Raising a lower bound a few pairs of Majorana operators at a time: the π electrons of formaldoxime with the three bonds at C each 8° out of plane

Formaldoxime (CH₃NO, SMILES C=NO), with the three bonds at C each 8° out of plane. Bond lengths in Å: C–N 1.26. We keep 4 electrons in 3 localized RHF/cc-pVDZ orbitals, and freeze the other 20. Filled in the mean field: 1 = p(O), 2 = π(C–N). Empty: 3 = π*(C–N).

Let a_p and b_p remove an up and a down electron from orbital p, and E_pq = a_p†a_q + b_p†b_q. Then H = Σ h_pq E_pq + ½ Σ (pq|rs) (E_pq E_rs − δ_qr E_ps) is defined by these rounded integrals, with h_pq = h_qp and (pq|rs) = (qp|rs) = (rs|pq). Any others are set to zero. That can drop small repulsion integrals, apart from their mean field, which we add to h. With that and the rounding, this H is only a model of the active space. Energies are in millihartree.
h11 = −1854, h22 = −1547, h33 = −1206, h12 = −103, h13 = −42, h23 = 156
(11|11) = 752, (11|22) = 288, (11|33) = 303, (22|22) = 509, (22|33) = 507, (33|33) = 534
(12|12) = 6, (13|13) = 23, (23|23) = 154
(11|12) = 10, (11|13) = 86, (11|23) = −58, (22|12) = 4, (22|13) = −34, (22|23) = −41, (33|12) = 2, (33|13) = −35, (33|23) = −30
(12|23) = −25, (13|23) = −6

Number the spin orbitals so that c_p = a_p and c_(p+3) = b_p. Take the Majorana operators x_j = c_j† + c_j and w_j = c_j† − c_j, the second without its usual factor of i, to keep everything real. They all anticommute, and x_j† = x_j, w_j† = −w_j, x_j² = 1 and w_j² = −1. The occupation of spin orbital j is (1 − x_j w_j)/2. Then H is the average of this sum and its image under the exchange of up and down, j ↔ j + 3:
−3151.75 + 901.5 x1w1 + 91 x1w2 + 38 x1w3 − 91 w1x2 − 38 w1x3 + 577.5 x2w2 − 62.5 x2w3 + 62.5 w2x3 + 217.5 x3w3 + 141 x1w1x2w2 − 29 x1w1x2w3 + 29 x1w1w2x3 + 140 x1w1x3w3 + 188 x1w1x4w4 + 5 x1w2x4w4 + 43 x1w3x4w4 − 5 w1x2x4w4 − 43 w1x3x4w4 + 144 x1w1x5w5 − 29 x1w1x5w6 + 29 x1w1w5x6 + 151.5 x1w1x6w6 − 4.5 x1x2w2w3 + 4 x1w2x3w3 + 1.5 x1w2x4w5 − 3 x1w2w4x5 + 2 x1w2x5w5 − 12.5 x1w2x5w6 + 12.5 x1w2w5x6 + x1w2x6w6 + 5.75 x1w3x4w6 − 11.5 x1w3w4x6 − 17 x1w3x5w5 − 3 x1w3x5w6 + 3 x1w3w5x6 − 17.5 x1w3x6w6 + 4.5 w1x2w2x3 − 4 w1x2x3w3 + 1.5 w1x2w4x5 − 2 w1x2x5w5 + 12.5 w1x2x5w6 − 12.5 w1x2w5x6 − w1x2x6w6 + 5.75 w1x3w4x6 + 17 w1x3x5w5 + 3 w1x3x5w6 − 3 w1x3w5x6 + 17.5 w1x3x6w6 + 176.5 x2w2x3w3 + 127.25 x2w2x5w5 − 20.5 x2w3x5w5 + 20.5 w2x3x5w5 + 253.5 x2w2x6w6 + 38.5 x2w3x5w6 − 77 x2w3w5x6 − 15 x2w3x6w6 + 38.5 w2x3w5x6 + 15 w2x3x6w6 + 133.5 x3w3x6w6

E₀ is the lowest energy of this finite-basis H for N↑ = 2 up and N↓ = 2 down electrons. ⟨H⟩ is linear in the moments, the expectation values of products of Majorana operators. As H is real, we can take the state to be real. Then products that are minus their own adjoint have moment zero, and so do those that change N↑ by an odd number. We also average the state over the exchange, so that images have the same moment. Minimizing ⟨H⟩ over all values of the moments that meet a chosen set of necessary conditions is a semidefinite program, and gives a lower bound (the moment or sum-of-squares hierarchy, or bootstrap).

The conditions that we impose are:
- Box bounds: every moment is within ±1.
- The square O†O has ⟨O†O⟩ ≥ 0 for every real combination O of the operators in a chosen basis, so that their moment matrix ⟨A†B⟩ is positive semidefinite. The basis can hold 1 and any product of two Majorana operators. The matrix has two blocks: mixed, for those that change N↑ by one, and same-spin, for the others. A moment enters the program when it first appears in H or in a condition, so a larger basis can bring new unknowns. So we test a candidate on the known part of its matrix, leaving out the operators whose products with it are new moments.
- Sum rules: ⟨(2N↑ − 4)P⟩ = ⟨(2N↓ − 4)P⟩ = 0 for every operator P that the basis can hold, where 2N↑ = 3 − x1w1 − x2w2 − x3w3 and 2N↓ = 3 − x4w4 − x5w5 − x6w6.

This H is small enough to diagonalize, so we do that first. To make a trial state, we take the main kets of the exact lowest state, and optimize and round their amplitudes. This trial state, which we don't normalize, gives an upper bound. Its kets give the occupations of the spin orbitals, whose creators stand in that order.
ψ = 200|110110⟩ − 41|101101⟩ − 6|011101⟩ − 6|101011⟩ − 3|011011⟩
Its energy is U ≈ −4433.557, and its correlation energy, counted from its first ket, is 33. By the gap we mean U minus the lower bound, and by a gain or loss a rise or fall of the lower bound. We also use E₀ to judge our progress and decide when to stop.

We start with these operators in the basis:
Block same-spin: 1, x1w1, x2w2, x3w3, x4w4, x5w5, x6w6
The bound is then −5118.

At each step we look for single operators or small groups that would rule out the current minimizer, and shortlist them, mainly by cheap estimates that use ψ. We try each candidate by solving again, and keep the one that raises the bound most per operator. Those that we show or work through are picked afterwards: the winner, and a sample that favours large gains and violations. Choices are made before rounding, and ties or very near ties are broken arbitrarily. Gains, losses and computed bounds follow from the rounded gaps, so a very small gain or loss shows as zero. Moments, matrix entries, weights and other diagnostics are each rounded from unrounded values, so they can disagree in the last digits, or show as zero when small. Numbers are computed in floating point unless they are called proved. Proved bounds are rounded outwards, and the windows between them come from the printed numbers, as do percentages. By the minimizer we mean the optimal moments, taken near their analytic centre if they aren't unique.

In tables, O combines the new operators, and perhaps some already in the basis, so that its square has a negative average at the minimizer.

Steps 1 to 4, showing only what we keep:
step | gap | add | O | ⟨O†O⟩ | in ψ | gain
1 | 684 | x1w3 | x1w3 + x4w4 + 1 | −3.0 | 1.0 | 171
2 | 513 | w1x2 | w1x2 + x3w3 − 1 | −3.0 | 1.1 | 165
3 | 348 | w4x6 | x1w1 − w4x6 + 0.6 x1w3 + 0.7 | −2.1 | 1.4 | 64
4 | 283.5 | x1w2, x5w6, w5x6 | x1w2 − w1x2 − 0.6 x5w6 + 0.6 w5x6 | −3.3 | 1.6 | 92.6

The dual solution is a certificate: it writes ⟨H⟩ as the bound plus nonnegative terms, such as weighted squares. A term's slack is its value in ψ, so the slacks add up to the gap and show where the bound, or ψ, falls short. In a tight certificate, an operator's square can therefore have a large weight only if the operator nearly annihilates ψ. A certificate's split into squares isn't unique, so squares that we quote in different places can come from different splits.

Step 5. The gap is 190.9. We try 24 candidates, and show 12.
Terms with most slack, taking at most one from each block: 77(1 − ⟨x2w3w5x6⟩) has 47; the square of x2w2 + 0.74 x5w5 + 0.74 x6w6 + 1.38 + … with weight 72 has 43; 39(1 + ⟨x2w3x5w6⟩) has 23.
(a) The minimizer has ⟨x2w3x5w6⟩ = −1 (−0.39 in ψ; coefficient 38.5 in ⟨H⟩, counting every term with this moment), ⟨x2w3w5x6⟩ = 1 (0.39 in ψ; coefficient −77 in ⟨H⟩), ⟨x2w2⟩ = −1.00 and ⟨x2w2x3w3⟩ = −0.93. For O = x5w6 + 0.7 w5w6 + 0.4 x2w3 − 0.4 w2x3,
⟨O†O⟩ = 1.81 + 1.4⟨x2w2⟩ + 0.8⟨x2w3x5w6⟩ − 0.8⟨x2w3w5x6⟩ − 0.32⟨x2w2x3w3⟩ = 1.81 − 1.40 − 0.80 − 0.80 + 0.30 = −0.89, against 0.22 in ψ.
Adding x2w3, w2x3 and w5w6 would constrain ⟨x2w3w5x6⟩, ⟨x2w3x5w6⟩, ⟨w2x3w5x6⟩, ⟨w1x3x5w6⟩ and ⟨w1x3w5x6⟩, whose box-bound terms have slack 47 + 23 + 23 + 3 + 3 = 99. They gain 135.4, and separately they gain 21.5, 21.4 and 8.2.
(b) The minimizer has ⟨w1x3w4x6⟩ = −1 (−0.03 in ψ; coefficient 5.75 in ⟨H⟩) and ⟨x1w1⟩ = −0.93. For O = w1w4 + 0.7 w1x4 + 0.7 x3x6,
⟨O†O⟩ = 1.98 + 1.4⟨x1w1⟩ + 1.4⟨w1x3w4x6⟩ = 1.98 − 1.30 − 1.40 = −0.72, against 0.54 in ψ.
Adding w1x4, w1w4 and x3x6 would constrain ⟨w1x3w4x6⟩, whose box-bound term has slack 6. They gain 3.6.
Gains from other candidates: x2x3 → 6.5; x2w3 → 21.5; x2w3, w2x3 and x5x6 → 135.2; x4x5 → 0.2; x4w5 → 3.2; x4x6 → 31.7; x4w6 → 1.6; w4x5 → 3.2; w4w6 → 31.7; w5w6 → 8.2.
We keep x2w3, w2x3 and w5w6.

Step 6. The gap is 55.5. We try 22 candidates, and show 9.
(a) The minimizer has ⟨w1x3x4w4⟩ = 0.61 (0.00 in ψ; coefficient −43 in ⟨H⟩), ⟨x1w3w4x6⟩ = 0.58 (0.03 in ψ; coefficient −11.5 in ⟨H⟩) and ⟨x1w1⟩ = −0.93. For O = w4x6 + 0.7 x4x6 − 0.5 x1w1 − 0.5 x1w3,
⟨O†O⟩ = 1.99 + 1.4⟨x1w1⟩ − ⟨w1x3x4w4⟩ − ⟨x1w3w4x6⟩ = 1.99 − 1.30 − 0.61 − 0.58 = −0.50, against 0.56 in ψ.
Adding x4x6 gains 23.6.
(b) The minimizer has ⟨w1x3w4x6⟩ = −1 (−0.03 in ψ; coefficient 5.75 in ⟨H⟩). For O = w1w4 + 0.7 w1x4 + 0.7 x3x6,
⟨O†O⟩ = 1.98 + 1.4⟨x1w1⟩ + 1.4⟨w1x3w4x6⟩ = 1.98 − 1.30 − 1.40 = −0.72, against 0.54 in ψ.
Adding w1x4, w1w4 and x3x6 gains 3.6.
Gains from other candidates: x1x3 and w1x3 → 33.4; w1w2 → 1.5; w1w3 → 20.7; x4w5 → 4.8; x4x6 and x4w6 → 36.7; w4x5 → 4.8; w4w6 → 21.6.
We keep x4x6. To see why x4x6 and w4x6 go together, note that x4x6|110110⟩ = −w4x6|110110⟩. So this ket of ψ is annihilated by x4x6 + w4x6. Its square averages to 0.004 in ψ, against 1.0 for x4x6 alone. The new certificate has x4x6 in the square of x4x6 + 0.96 w4x6 + 0.79 x6w6 + 0.76 x5w5 + …, with weight 53.

Step 7. The gap is 31.9. We try 22 candidates, and show 9.
Terms with most slack: the square of x6w6 + 0.98 x5w5 + 0.57 x3w3 + 0.57 x2w2 + … with weight 139 has 9; 5.8(1 + ⟨x1w3x4w6⟩) has 6; 5.8(1 + ⟨w1x3w4x6⟩) has 6.
The off-diagonal moments that lower the minimizer's energy most, relative to ψ, are ⟨x1w3x4w4⟩ = −0.28 (0.00 in ψ; coefficient 43 in ⟨H⟩), ⟨x1w3x4w6⟩ = −1 (−0.03 in ψ; coefficient 5.75 in ⟨H⟩), ⟨w1x3w4x6⟩ = −1 (−0.03 in ψ; coefficient 5.75 in ⟨H⟩) and ⟨x1w3x6w6⟩ = 0.27 (0.00 in ψ; coefficient −17.5 in ⟨H⟩).
The minimizer has ⟨w1x3x5w6⟩ = −0.27 (−0.06 in ψ; coefficient 3 in ⟨H⟩), ⟨x2w2⟩ = −0.895 and ⟨x2w3w5x6⟩ = 0.425. For O = x2w3 + 0.9 w2w3 − 0.4 w5x6 + 0.3 w4x6,
⟨O†O⟩ = 2.06 + 1.8⟨x2w2⟩ − 0.8⟨x2w3w5x6⟩ + 0.6⟨w1x3x5w6⟩ = 2.060 − 1.611 − 0.340 − 0.162 = −0.053, against 0.059 in ψ.
Adding w2w3 would bring in the new moments ⟨x1x3w5w6⟩ and ⟨w2w3w5w6⟩. It gains 4.2.
Other candidates:
add | O | ⟨O†O⟩ | in ψ | gain
x1x3 | x5w5 + 0.9 x6w6 − 0.8 x1w3 + 0.6 x1x3 − 0.3 x4w4 | −0.14 | 0.17 | 6.5
w1x3 | w4x6 + 0.7 w1x3 + 0.7 x4x6 | −0.76 | 0.54 | 13.1
w1x3, x4w6 | x1w3 + w1x3 + x4w6 + w4x6 | −3.7 | 0.33 | 18.6
w1w3 | x1w3 + x4w4 + 0.9 w1w3 + 0.8 | −0.30 | 0.057 | 7.4
x4w5 | x1w2 − w1x2 + x4w5 | −2.7 | 1.2 | 3.0
x4w5, w4x5 | x1w2 − w1x2 + x4w5 − w4x5 | −7.4 | 0.40 | 5.9
x4w6 | x4w6 + 0.8 x1w3 + 0.7 w4x6 | −0.75 | 0.83 | 13.1
x1w6, w1w6, w3x4 | x1w6 + 0.7 w1w6 + 0.7 w3x4 | −0.76 | 0.54 | 4.0
We keep w1x3. Note that w1x3|110110⟩ = −x1w3|110110⟩. So this ket of ψ is annihilated by w1x3 + x1w3. Its square averages to 0.16 in ψ, against 1.0 for w1x3 alone. The new certificate has w1x3 in the square of x5w5 + x6w6 + 0.62 x2w2 − 0.5 w1x3 − 0.46 x1w3 + …, with weight 39.

Step 8. The gap is 18.78. We try 22 candidates, and show 9.
Terms with most slack: 5.8(1 + ⟨x1w3x4w6⟩) has 5.6; the square of x6w6 + 0.93 x5w5 + 0.88 x3w3 + 0.81 x2w2 + … with weight 88 has 3.1; 3.0(1 − ⟨x1w2w4x5⟩) has 3.0.
Off the diagonal, the energy is lowered most by ⟨x1w3x4w6⟩ = −1 (−0.03 in ψ; coefficient 5.75 in ⟨H⟩), ⟨x1w3x4w4⟩ = −0.11 (0.00 in ψ; coefficient 43 in ⟨H⟩) and ⟨x2w3w5x6⟩ = 0.43 (0.39 in ψ; coefficient −77 in ⟨H⟩).
add | O | ⟨O†O⟩ | in ψ | gain
x4w5 | x1w2 − w1x2 + x4w5 | −2.7 | 1.2 | 2.97
x4w5, w4x5 | x1w2 − w1x2 + x4w5 − w4x5 | −7.5 | 0.40 | 6.05
x4w6 | x4w6 + 0.8 x1w3 − 0.7 x4x6 | −0.68 | 0.80 | 5.52
w4x5 | x1w2 − w1x2 − w4x5 | −2.7 | 1.2 | 3.09
x1x4, x1w4, w3w6 | x1x4 + 0.7 x1w4 + 0.7 w3w6 | −0.78 | 0.54 | 4.35
x1x4, x3w6, w3w6 | w3w6 + 0.8 x1x4 − 0.7 x3w6 | −0.68 | 0.80 | 2.83
x1x6, x1w6, w3x4 | x1w6 + 0.8 w3x4 − 0.7 x1x6 | −0.68 | 0.80 | 2.83
x1w6, x3x4, w3x4 | w3x4 + 0.8 x1w6 − 0.7 x3x4 | −0.68 | 0.80 | 2.83
x1w6, w3x4, w3w4 | w3x4 + 0.7 x1w6 + 0.7 w3w4 | −0.78 | 0.54 | 4.35
We keep x4w6. The new certificate has x4w6 in the square of x6w6 + x5w5 + 0.99 x2w2 − 0.2 x4w6 − 0.19 x1w3 + …, with weight 75, and its cross terms with x4w6 supply all of the coefficient 5.75 of ⟨x1w3x4w6⟩ in ⟨H⟩.

Step 9. The gap is 13.26. We try 22 candidates.
Terms with most slack: the square of x3w3 + 0.95 x6w6 + 0.93 x2w2 + 0.89 x5w5 + … with weight 64 has 3.6; 3.0(1 − ⟨x1w2w4x5⟩) has 3.0.
Off the diagonal, the energy is lowered most by ⟨x1w2w4x5⟩ = 1 (−0.01 in ψ; coefficient −3 in ⟨H⟩), ⟨x2w3w5x6⟩ = 0.423 (0.393 in ψ; coefficient −77 in ⟨H⟩), ⟨w2x3w5x6⟩ = −0.45 (−0.39 in ψ; coefficient 38.5 in ⟨H⟩) and ⟨x1w2⟩ = −0.036 (−0.013 in ψ; coefficient 91 in ⟨H⟩).
As a check, we then solve for each operator not yet in block same-spin, with these gains: x1x2 → 0.05; x1x3 → 0.02; w1w2 → 0.07; w1w3 → 1.03; x2x3 → 0.81; w2w3 → 0.04; x4x5 → 0.12; x4w5 → 2.92; w4x5 → 3.05; w4w5 → 0.12; w4w6 → 1.18; x5x6 → 1.31.
The best of these is also the best of our candidates. We keep w4x5.

If a square averages to −v at the minimizer, forcing it up to zero should raise the bound by about kv²/2, where k is its stiffness. A new operator often gains more than that, since it allows other squares too. One extra solve gives the stiffness of every square: 1/k = gᵀ(∇²Φ)⁻¹g, where g is the gradient of that average with respect to the independent moments, and Φ = −μ Σ log det is the interior-point solver's barrier, summed over the blocks and scalar inequalities, at the central path's point with μ = gap/200. These estimates can be a poor guide, so we leave them out at steps where box bounds account for much of the gap, and out of a step's table, or its set of worked examples, if that has an estimate far above the gap.

Step 10. The gap is 10.21. We try 22 candidates, and show 10.
add | lowest eigenvector of the enlarged matrix | eigenvalue −v | eigenvector's square in ψ | k | kv²/2 | gain
x1x2 | 0.6 x1x2 − 0.5 w4x5 + 0.5 x1w2 + 0.4 w1x2 + … | −0.40 | 0.38 | 6.6 | 0.53 | 0.90
w1w2 | 0.6 w1w2 + 0.6 x1w2 − 0.5 w4x5 + 0.3 w1x2 + … | −0.42 | 0.35 | 7.9 | 0.70 | 1.13
w1w3 | 0.7 x1w3 + 0.5 w1w3 + 0.4 x4w6 + 0.2 w4x6 + … | −0.077 | 0.049 | 43 | 0.13 | 1.04
x4w5 | 0.6 x1w2 + 0.6 x4w5 − 0.4 w1x2 − 0.4 w4x5 + … | −1.1 | 0.19 | 22 | 13 | 2.90
x5x6 | 0.5 x5x6 + 0.5 w5x6 + 0.4 x4w6 + 0.4 x1w3 + … | −0.035 | 0.050 | 140 | 0.09 | 1.11
x1x4, x1w4, w2x5 | 0.7 x1w4 + 0.5 x1x4 + 0.5 w2x5 | −0.35 | 0.29 | 18 | 1.1 | 0.69
x1x4, w1x4, x2w5 | 0.7 w1x4 + 0.5 x1x4 + 0.5 x2w5 | −0.35 | 0.29 | 18 | 1.1 | 0.69
x1x4, w1x4, w2w5 | 0.7 x1x4 + 0.5 w2w5 + 0.5 w1x4 | −0.39 | 0.31 | 88 | 6.7 | 1.14
x1w5, w1w5, x2x4 | 0.7 w1w5 + 0.5 x1w5 + 0.5 x2x4 | −0.35 | 0.29 | 18 | 1.1 | 0.69
x1w5, w1w5, w2x4 | 0.7 x1w5 + 0.5 w2x4 + 0.5 w1w5 | −0.39 | 0.31 | 88 | 6.7 | 1.14
We keep x4w5.

Step 11. The gap is 7.31. We try 12 candidates, and show 8.
Terms with most slack: the square of x6w6 + 0.98 x3w3 + 0.92 x5w5 + 0.91 x2w2 + … with weight 61 has 3.6.
Off the diagonal, the energy is lowered most by ⟨w2x3w5x6⟩ = −0.46 (−0.39 in ψ; coefficient 38.5 in ⟨H⟩), ⟨x2w3w5x6⟩ = 0.422 (0.393 in ψ; coefficient −77 in ⟨H⟩) and ⟨x1w2⟩ = −0.037 (−0.013 in ψ; coefficient 91 in ⟨H⟩).
add | eigenvector | −v | in ψ | k | kv²/2 | gain
x1x2 | 0.5 w1x2 + 0.5 x1x2 + 0.3 x1w1 − 0.3 x2w2 + … | −0.031 | 0.046 | 21 | 0.01 | 0.13
w1w3 | 0.7 x1w3 + 0.5 w1w3 + 0.4 x4w6 + 0.2 w4x6 + … | −0.077 | 0.048 | 40 | 0.12 | 1.20
x2x3 | 0.5 w2x3 + 0.5 x2x3 + 0.3 x1w3 + 0.3 w5x6 + … | −0.033 | 0.039 | 230 | 0.13 | 1.12
w4w5 | 0.5 x4w5 + 0.5 w4w5 + 0.3 x5w5 − 0.3 x4w4 + … | −0.032 | 0.047 | 29 | 0.01 | 0.22
w4w6 | 0.7 x4w6 + 0.5 w4w6 + 0.4 x1w3 + 0.2 w1x3 + … | −0.078 | 0.053 | 39 | 0.12 | 1.21
x5x6 | 0.5 x5x6 + 0.5 w5x6 + 0.4 x4w6 + 0.4 x1w3 + … | −0.035 | 0.050 | 160 | 0.10 | 1.15
x1x4, w1x4, w3w6 | 0.7 x1x4 + 0.7 w1x4 + 0.2 w3w6 | −0.036 | 0.054 | 91 | 0.06 | 0.01
x1w6, w3x4, w3w4 | 0.7 w3x4 + 0.7 w3w4 + 0.2 x1w6 | −0.036 | 0.054 | 91 | 0.06 | 0.01
We keep w4w6. Note that w4w6|110110⟩ = −x4w6|110110⟩. So this ket of ψ is annihilated by w4w6 + x4w6. Its square averages to 0.004 in ψ, against 1.0 for w4w6 alone. The new certificate has w4w6 in the square of w4w6 + 0.99 x4w6 + 0.81 x4x6 + 0.79 w4x6 + …, with weight 166.

Step 12. The gap is 6.10. We try 6 candidates, and show 5.
add | eigenvector | −v | in ψ | k | kv²/2 | gain
x1x2 | 0.6 w1x2 + 0.4 x1x2 + 0.3 x1w1 − 0.3 x2w2 + … | −0.028 | 0.049 | 22 | 0.01 | 0.10
x5x6 | 0.7 w5x6 + 0.5 x5x6 + 0.5 w2x3 + 0.2 x2w3 + … | −0.011 | 0.0023 | 4700 | 0.28 | 0.47
x2x3 | 0.7 w2x3 + 0.5 x2x3 + 0.5 w5x6 + 0.2 x5w6 + … | −0.010 | 0.0023 | 4800 | 0.24 | 0.47
x4x5 | 0.6 w4x5 + 0.4 x4x5 + 0.3 x4w4 − 0.3 x5w5 + … | −0.028 | 0.048 | 22 | 0.01 | 0.16
w4w5 | 0.6 x4w5 + 0.4 w4w5 − 0.3 x4w4 + 0.3 x5w5 + … | −0.028 | 0.048 | 30 | 0.01 | 0.18
We keep x5x6. Note that x5x6|110110⟩ = −w5x6|110110⟩. So this ket of ψ is annihilated by x5x6 + w5x6. Its square averages to 0.16 in ψ, against 1.0 for x5x6 alone. The new certificate has x5x6 in the square of w5x6 + 0.98 x5x6 + 0.53 w5w6 + 0.5 x5w6 + …, with weight 175.

Step 13. The gap is 5.63. We try 4 candidates.
Gains from some candidates: x1x2 → 0.12; w1w2 → 0.12; x4x5 → 0.16; w4w5 → 0.16.
A larger group can help where its members can't. So when progress is slow, we may also add many of a block's operators at once, and repeatedly drop those that the certificate needs least. Of the groups along the way that are small enough for one step (never over 14) and keep over 15% of the gain that the pruning starts with, we take the one that gains most per operator. Blocks that lack fewer than four operators are left out. A dash means that the operators added gain too little to be worth pruning, or that pruning left no such group.
block | missing operators | gain from all | group left by pruning | its gain | per operator
same-spin | 8 | 1.28 | w1w2, x4x5 | 1.14 | 0.57
mixed | 36 | 5.59 | x1x4, x1w4, w1x4, w1w4 | 2.61 | 0.65
We keep x1x4, x1w4, w1x4 and w1w4.

Step 14. The gap is 3.02. We try 36 candidates, and show 7.
Terms with most slack: the square of x5w5 + 0.9 x2w2 − 0.59 x3w3 + 2.68 + … with weight 1.6 has 2.2.
Off the diagonal, the energy is lowered most by ⟨x2w3w5x6⟩ = 0.424 (0.393 in ψ; coefficient −77 in ⟨H⟩), ⟨x2w3x5w6⟩ = −0.424 (−0.393 in ψ; coefficient 38.5 in ⟨H⟩), ⟨w2x3w5x6⟩ = −0.424 (−0.393 in ψ; coefficient 38.5 in ⟨H⟩) and ⟨x1w3w4x6⟩ = 0.058 (0.029 in ψ; coefficient −11.5 in ⟨H⟩).
Gains from some candidates: x1x2 and w1w2 → 0.06; x4x5 → 0.01; x4x5 and w4w5 → 0.13; w4w5 → 0.01; w2x5 and w2w5 → 0.00; x3x4 and x3w4 → 0.03; w3x4 and w3w4 → 0.03.
We again try pruning whole blocks.
block | missing operators | gain from all | group left by pruning | its gain | per operator
same-spin | 8 | 0.13 | – | – | –
mixed | 32 | 2.98 | x1w6, w1w6, x2x5, x2w5, x2w6, w2x5, w2w6, x3x5, x3w5, w3x6 | 2.75 | 0.28
We keep x1w6, w1w6, x2x5, x2w5, x2w6, w2x5, w2w6, x3x5, x3w5 and w3x6.

With 30 operators added, the bound is −4433.822 and the gap is 0.265. We stop here to keep the program small.

Gains from completing one block: same-spin → 0.219; mixed → 0.223.
Putting every allowed operator into the basis would leave a gap of 0.042.

The sum-of-squares certificate for the conditions that we chose, rounded to rational numbers and verified in exact arithmetic, proves E₀ ≥ −4433.822. These are some of its main squares:
weight | operator | slack
151 | x5w6 + 0.96 w5w6 + 0.37 x5w5 + 0.37 x6w6 + … | 0.073
149 | x4x6 + w4x6 − 0.36 x6w6 − 0.36 x5w5 + … | 0.035
62 | x1w4 + 0.88 w1w4 + 0.87 x1x4 + 0.75 w1x4 + … | 0.019
21 | x1w6 + w1w6 + 0.64 w2w6 + 0.6 x2w6 + … | 0.013
21 | x3x5 + 0.84 x3w5 + 0.57 w2w6 + 0.19 x2w6 + … | 0.017
11 | x2x5 − 0.97 w1x4 + 0.56 x2w5 + 0.53 w2x5 + … | 0.044
Note that x5w6|110110⟩ = −w5w6|110110⟩. So this ket of ψ is annihilated by x5w6 + w5w6. Its square averages to 0.16 in ψ, against 1.0 for x5w6 alone.

With the trial state, we have proved −4433.822 ≤ E₀ ≤ −4433.557, a window of 0.265, or 0.80% of ψ's correlation energy. Our earlier diagonalization gave E₀ ≈ −4433.599, so the lower bound is off by 0.223 and the upper by 0.042.